Building Bazley's bound for ¹A′, ³A′ and ³A″ in HeH₃³⁺ (R × 3R/2 rectangle, R = 1.5 bohr)

Two electrons move in the continuum around fixed nuclei: He, H(1), H(2) and H(3) go round a rectangle, whose side He–H(1) is R and whose side H(1)–H(2) is 3R/2, where R = 1.5. In atomic units Ĥ = h₁ + h₂ + 1/r₁₂, with h = −∇²/2 − 2/r_He − 1/r_H(1) − 1/r_H(2) − 1/r_H(3). Energies omit the nuclear repulsion, 1/1.5 + 2/1.5 + 1/2.25 + 2/2.25 + 1/2.704 + 2/2.704 ≈ 4.443. The point group is Cs, with He at (1.08, 0, 0), H(1) at (0.25, 1.25, 0), H(2) at (−1.62, 0, 0) and H(3) at (−0.79, −1.25, 0). In each of the sectors ¹A′ (totally symmetric), ³A′ and ³A″ (transforming like z), the levels are E₀ ≤ E₁ ≤ …, with each multiplet counted once. Which configurations carry the lower bound on E₀?

Bounds are rounded outwards (lower ones down, upper ones up). Gaps and percentages come from the printed numbers.

The states of h below −0.612 are counted by the eigenvalues above 1 of its Birman–Schwinger kernel. Expanding that in 2024 Sturmians, with a bound on the rest, shows that eigenvalue number 29 is at most 0.973, so there are only 28: 19×a′ + 9×a″. Gaussian orbitals |i⟩ approximate those, and 3×a″ + 8×a′ more, marked °, allow for correlation. Bounds on their residuals prove h ≥ Σ eᵢ|i⟩⟨i| − 0.612(1 − P), where P projects on all 39. These are the main ones used below, with their radius about the centre of charge, their mean inverse distance from each kind of centre (which shows where they sit) and their e:

orbital | √⟨r²⟩ | ⟨1/r_He⟩ | ⟨1/r_H(1)⟩ | ⟨1/r_H(2)⟩ | ⟨1/r_H(3)⟩ | e
1a′ | 1.28 | 1.91 | 0.75 | 0.40 | 0.47 | −3.536
2a′ | 1.64 | 0.62 | 0.52 | 0.95 | 0.92 | −2.505
3a′ | 1.73 | 0.68 | 1.10 | 0.46 | 0.58 | −2.177
1a″ | 1.97 | 0.61 | 0.54 | 0.43 | 0.46 | −1.748
4a′ | 2.1 | 0.54 | 0.51 | 0.90 | 0.67 | −1.661
5a′ | 2.5 | 0.60 | 0.53 | 0.41 | 0.49 | −1.513
6a′ | 2.6 | 0.55 | 0.43 | 0.40 | 0.49 | −1.393
2a″ | 2.6 | 0.45 | 0.40 | 0.46 | 0.45 | −1.250
7a′ | 2.9 | 0.45 | 0.44 | 0.39 | 0.40 | −1.185
3a″ | 2.8 | 0.40 | 0.43 | 0.36 | 0.38 | −1.141
4a″ | 4.0 | 0.34 | 0.32 | 0.28 | 0.29 | −0.941
10a″° | 3.2 | 0.57 | 0.47 | 0.42 | 0.44 | −0.535
27a′° | 3.1 | 1.28 | 0.64 | 0.47 | 0.44 | −0.089

Without repulsion a configuration has its bare energy, the sum of its e. A state with an electron outside P is only known to lie above −3.536 − 0.612 = −4.148, a ceiling on every bound from these orbitals. Bazley's projection restores part of the repulsion: by Cauchy–Schwarz, 1/r₁₂ is at least the operator that is (Q r₁₂ Q)⁻¹ on a set Q of configurations and 0 elsewhere, so that replacement lowers every level. A bound is set either by an eigenvalue of the matrix inside Q or by something left outside. Q starts from the lowest configuration. Each later step adds the lowest one outside if that holds the bound down, and otherwise the one that gains most at that step. The first few give a certificate: with their bare energies D on a diagonal and a rounded matrix M ≥ Q r₁₂ Q, completing squares in D + M⁻¹ − x leaves as many negative ones as there are eigenvalues below x. That is done with the exact M⁻¹ and shown rounded, without terms under 0.0005, and rounding M and x can leave it a little below the table's row for the same configurations. The conclusions use each table's last row, and not these short certificates.

¹A′ has 27·28/2 (a′⊗a′) + 12·13/2 (a″⊗a″) = 456 configurations. From above, 256 correlated Gaussians give −6.0458, which leaves 1.0262 to recover from bare (1a′)².

added to Q | its bare energy | bound set by | E₀ ≥ | recovered
(1a′)² | −3.536 − 3.536 = −7.072 | Q's matrix | −6.200 | 85.0%
1a′ 6a′ | −3.536 − 1.393 = −4.929 | Q's matrix | −6.191 | 85.9%
1a′ 2a′ | −3.536 − 2.505 = −6.041 | Q's matrix | −6.184 | 86.5%
1a′ 5a′ | −3.536 − 1.513 = −5.049 | Q's matrix | −6.178 | 87.1%
(3a′)² | −2.177 − 2.177 = −4.354 | Q's matrix | −6.174 | 87.5%
(2a′)² | −2.505 − 2.505 = −5.010 | Q's matrix | −6.171 | 87.8%
1a′ 27a′° | −3.536 − 0.089 = −3.625 | Q's matrix | −6.169 | 88.0%
all 456 |  | Q's matrix | −6.098 | 94.9%

For the first three, with x = −6.185:

rows of M | rows of M⁻¹, to four decimals | diagonal of D + M⁻¹ − x
1.147  −0.192  −0.292 | 0.9161  0.0729  0.1259 | 0.0291
−0.192  2.499  −0.050 | 0.0729  0.4061  0.0193 | 1.6621
−0.292  −0.050  2.154 | 0.1259  0.0193  0.4818 | 0.6258

The quadratic form is about 1.662(v₂ + 0.044v₁ + 0.012v₃)² + 0.626(v₃ + 0.200v₁)² + 0.0009v₁². Outside Q nothing is below 1a′ 3a′ at −5.713, so E₀ ≥ −6.185, against the table's −6.184.

³A′ has 27·26/2 (a′⊗a′) + 12·11/2 (a″⊗a″) = 417 configurations. From above, 256 correlated Gaussians give −5.5801, which leaves 0.4609 to recover from bare 1a′ 2a′.

added to Q | its bare energy | bound set by | E₀ ≥ | recovered
1a′ 2a′ | −3.536 − 2.505 = −6.041 | 1a′ 3a′ | −5.713 | 71.2%
1a′ 3a′ | −3.536 − 2.177 = −5.713 | Q's matrix | −5.618 | 91.8%
2a′ 5a′ | −2.505 − 1.513 = −4.018 | Q's matrix | −5.613 | 92.9%
1a′ 4a′ | −3.536 − 1.661 = −5.197 | Q's matrix | −5.609 | 93.7%
1a′ 5a′ | −3.536 − 1.513 = −5.049 | Q's matrix | −5.606 | 94.4%
1a′ 7a′ | −3.536 − 1.185 = −4.721 | Q's matrix | −5.604 | 94.8%
2a′ 4a′ | −2.505 − 1.661 = −4.166 | Q's matrix | −5.603 | 95.0%
all 417 |  | Q's matrix | −5.587 | 98.5%

For the first three, with x = −5.615:

rows of M | rows of M⁻¹, to four decimals | diagonal of D + M⁻¹ − x
2.37  −0.12  −0.32 | 0.4291  0.0228  0.0447 | 0.0031
−0.12  2.06  0.10 | 0.0228  0.4874  −0.0137 | 0.3894
−0.32  0.10  3.02 | 0.0447  −0.0137  0.3363 | 1.9333

The quadratic form is about 1.933(v₃ + 0.023v₁ − 0.007v₂)² + 0.389(v₂ + 0.059v₁)² + 0.0007v₁². Outside Q nothing is below 1a′ 4a′ at −5.197, so E₀ ≥ −5.615, against the table's −5.613.

³A″ has 27·12 (a′⊗a″) = 324 configurations. From above, 256 correlated Gaussians give −4.7810, which leaves 0.5030 to recover from bare 1a′ 1a″.

added to Q | its bare energy | bound set by | E₀ ≥ | recovered
1a′ 1a″ | −3.536 − 1.748 = −5.284 | Q's matrix | −4.822 | 91.8%
1a′ 4a″ | −3.536 − 0.941 = −4.477 | Q's matrix | −4.816 | 93.0%
1a′ 10a″° | −3.536 − 0.535 = −4.071 | Q's matrix | −4.812 | 93.8%
1a″ 6a′ | −1.748 − 1.393 = −3.141 | Q's matrix | −4.810 | 94.2%
1a″ 5a′ | −1.748 − 1.513 = −3.261 | Q's matrix | −4.808 | 94.6%
2a′ 2a″ | −2.505 − 1.250 = −3.755 | Q's matrix | −4.806 | 95.0%
3a′ 3a″ | −2.177 − 1.141 = −3.318 | Q's matrix | −4.805 | 95.2%
all 324 |  | Q's matrix | −4.789 | 98.4%

For the first three, with x = −4.813:

rows of M | rows of M⁻¹, to four decimals | diagonal of D + M⁻¹ − x
2.17  −0.46  −0.21 | 0.4820  0.0731  0.0582 | 0.0110
−0.46  3.79  −0.95 | 0.0731  0.2983  0.1020 | 0.6343
−0.21  −0.95  2.93 | 0.0582  0.1020  0.3785 | 1.1205

The quadratic form is about 1.121(v₃ + 0.052v₁ + 0.091v₂)² + 0.625(v₂ + 0.108v₁)² + 0.0006v₁². Outside Q nothing is below 1a′ 2a″ at −4.786, so E₀ ≥ −4.813, against the table's −4.812.

Taking out of the full Q every configuration with an orbital of one symmetry lowers the bounds by:

orbitals | ¹A′ | ³A′ | ³A″
a′ | 0.974 (to bare (1a′)²) | 0.454 (to bare 1a′ 2a′) | 0.495 (to bare 1a′ 1a″)
a″ | 0.011 | 0.001 | 0.495 (to bare 1a′ 1a″)

The full bounds took 30 s. In the vector that attains each (uncertified), the slack comes from the projected repulsion and from replacing h by e. Those two parts reach from the unrounded bound up to that vector's own true energy, and so need not add up to the gap to the Gaussians' upper bound. That gap is also given relative to the ionization energy (the ion's ground energy, from a separate trial function, less this level's upper bound: −3.535 + 6.045 = 2.510 for ¹A′, −3.535 + 5.580 = 2.045 for ³A′, −3.535 + 4.781 = 1.246 for ³A″).

sector | leading weights | true − projected repulsion | ⟨h₁ + h₂⟩ − bare | gap
¹A′ | (1a′)² 0.916, 1a′ 2a′ 0.064, 1a′ 5a′ 0.0036 | 0.9198 − 0.8616 = 0.0582 | 0.0051 | 0.0522 (2.1%)
³A′ | 1a′ 2a′ 0.982, 1a′ 4a′ 0.0055, 1a′ 3a′ 0.0049 | 0.4403 − 0.4375 = 0.0028 | 0.0043 | 0.0069 (0.34%)
³A″ | 1a′ 1a″ 0.950, 1a′ 2a″ 0.028, 1a′ 4a″ 0.014 | 0.4652 − 0.4594 = 0.0058 | 0.0041 | 0.0080 (0.64%)